The magnetization curve of the spin-½ XXZ chain

Each site n ∈ ℤ has a spin Sₙ of length ½ (ħ = 1), and

H = H₀ − h Sᶻ_total, with H₀ = Σₙ [SˣₙSˣₙ₊₁ + SʸₙSʸₙ₊₁ + 2 SᶻₙSᶻₙ₊₁].

Bound M, the ground state's Sᶻ per site, for h ≥ 0.

Bounds on energies, M and h are rounded outwards (lower ones down, upper ones up). Widths come from the printed bounds.

Let e(h) be the ground-state energy per site. At h = 0.75, the translates of

K = 0.1 (Sˣ₁Sˣ₂ + Sʸ₁Sʸ₂) + 0.4 (Sˣ₂Sˣ₃ + Sʸ₂Sʸ₃) + 0.4 (Sˣ₃Sˣ₄ + Sʸ₃Sʸ₄) + 0.1 (Sˣ₄Sˣ₅ + Sʸ₄Sʸ₅) + 0.4 Sᶻ₁Sᶻ₂ + 0.6 Sᶻ₂Sᶻ₃ + 0.6 Sᶻ₃Sᶻ₄ + 0.4 Sᶻ₄Sᶻ₅ − 0.1 Sᶻ₁ − 0.2 Sᶻ₂ − 0.15 Sᶻ₃ − 0.2 Sᶻ₄ − 0.1 Sᶻ₅

add up to H. The lowest sectors of K begin at −0.136 for total Sᶻ = −3/2 (5 states), −0.658 for −½ (10), −0.6612 for ½ (10) and −0.544 for 3/2 (5). So e(0.75) ≥ −0.662.

Below, L ≤ e comes in the same way from clusters of up to eleven spins, with optimized weights. These are separate certificates, which are not printed, and L(0.75) = −0.6319 improves on the bound from K. A matrix-product state with ⟨H₀⟩ ≤ ε and magnetization m (both rounded safely) gives e ≤ U = ε − hm, rounded up. Reversing all spins shows that M ≥ 0 for h > 0. A ground state at h is a trial state at h′, so (h′ − h)M ≤ U(h) − L(h′), and the best h′ on each side gives the last column. A cluster certificate proves M = 0.5 for h > 3.001.

h | ε | m | U | L | proved M
0 | −0.6172 | 0 | −0.6172 | −0.6218 | within ±0.017
0.25 | −0.6172 | 0 | −0.6172 | −0.6226 | 0 to 0.030
0.5 | −0.6109 | 0.0145 | −0.6181 | −0.62541 | 0 to 0.051
0.75 | −0.5982 | 0.0348 | −0.6243 | −0.6319 | 0.003 to 0.069
1 | −0.5802 | 0.0554 | −0.6356 | −0.6432 | 0.020 to 0.091
1.25 | −0.5551 | 0.0777 | −0.6522 | −0.6588 | 0.040 to 0.116
1.5 | −0.5214 | 0.1021 | −0.6745 | −0.681 | 0.062 to 0.142
1.75 | −0.4769 | 0.1295 | −0.7035 | −0.7101 | 0.090 to 0.168
2 | −0.4181 | 0.1608 | −0.7397 | −0.7453 | 0.118 to 0.198
2.25 | −0.3394 | 0.1978 | −0.7844 | −0.7892 | 0.156 to 0.238
2.5 | −0.2292 | 0.244 | −0.8392 | −0.8437 | 0.200 to 0.288
2.75 | −0.0578 | 0.3091 | −0.9078 | −0.9111 | 0.25 to 0.37
3 | 0.50001 | 0.5 | −0.99999 | −1.00001 | 0.35 to 0.5
3.25 | 0.5 | 0.5 | −1.125 | −1.125 | 0.5

The trial states stay at m ≈ 0 from h = 0 to 0.25, but with U − L up to 0.0054 there, M is held only loosely. The trial state at h = 0 has, averaged over n, ⟨SˣₙSˣₙ₊₁ + SʸₙSʸₙ₊₁⟩ = −0.219 and ⟨SᶻₙSᶻₙ₊₁⟩ = −0.199.

At h = 0.25, the rows 0 and 0.75 give (−0.6218 + 0.6172)/0.25 ≤ M ≤ (−0.6172 + 0.6319)/0.5. That interval depends on the cluster as follows. The row S₁…S₅ beats the −0.662 of K on the same cluster, because K has simple weights in place of the optimal ones.

cluster | L(0) | L(0.75) | M(0.25) | width, as a part of saturation | time
S₁S₂ | −1.00001 | −1.00001 | 0 to 0.5 | 100% | 0.02 s
S₁S₂S₃ | −0.684 | −0.699 | 0 to 0.17 | 34% | 0.04 s
S₁…S₄ | −0.684 | −0.684 | 0 to 0.14 | 28% | 0.05 s
S₁…S₅ | −0.643 | −0.656 | 0 to 0.078 | 16% | 0.07 s
S₁…S₆ | −0.643 | −0.647 | 0 to 0.060 | 12% | 0.07 s
S₁…S₇ | −0.63 | −0.642 | 0 to 0.050 | 10% | 0.1 s
S₁…S₈ | −0.63 | −0.637 | 0 to 0.040 | 8.0% | 1 s
S₁…S₉ | −0.6245 | −0.635 | 0 to 0.036 | 7.2% | 1 s
S₁…S₁₀ | −0.6245 | −0.6325 | 0 to 0.031 | 6.2% | 3 s
up to 11 spins | −0.6218 | −0.6319 | 0 to 0.030 | 6.0% | 4 s

The rounded table can't prove an exactly flat plateau, but it limits how wide one can be. A state of magnetization M has ⟨H₀⟩ ≥ L + hM for every row of the first table. To be a ground state it must lie at or below every trial energy, which is possible only between the fields listed here for chosen values of M.

M | ⟨H₀⟩ ≥ | lowest h | highest h
0 | −0.6218 | 0 | (−0.5982 + 0.6218)/0.0348 ≤ 0.68
1/6 | −0.41197 | (−0.41197 + 0.4769)/(1/6 − 0.1295) ≥ 1.74 | (−0.3394 + 0.41197)/(0.1978 − 1/6) ≤ 2.34
1/4 | −0.2187 | (−0.2187 + 0.3394)/(0.25 − 0.1978) ≥ 2.31 | (−0.0578 + 0.2187)/(0.3091 − 0.25) ≤ 2.73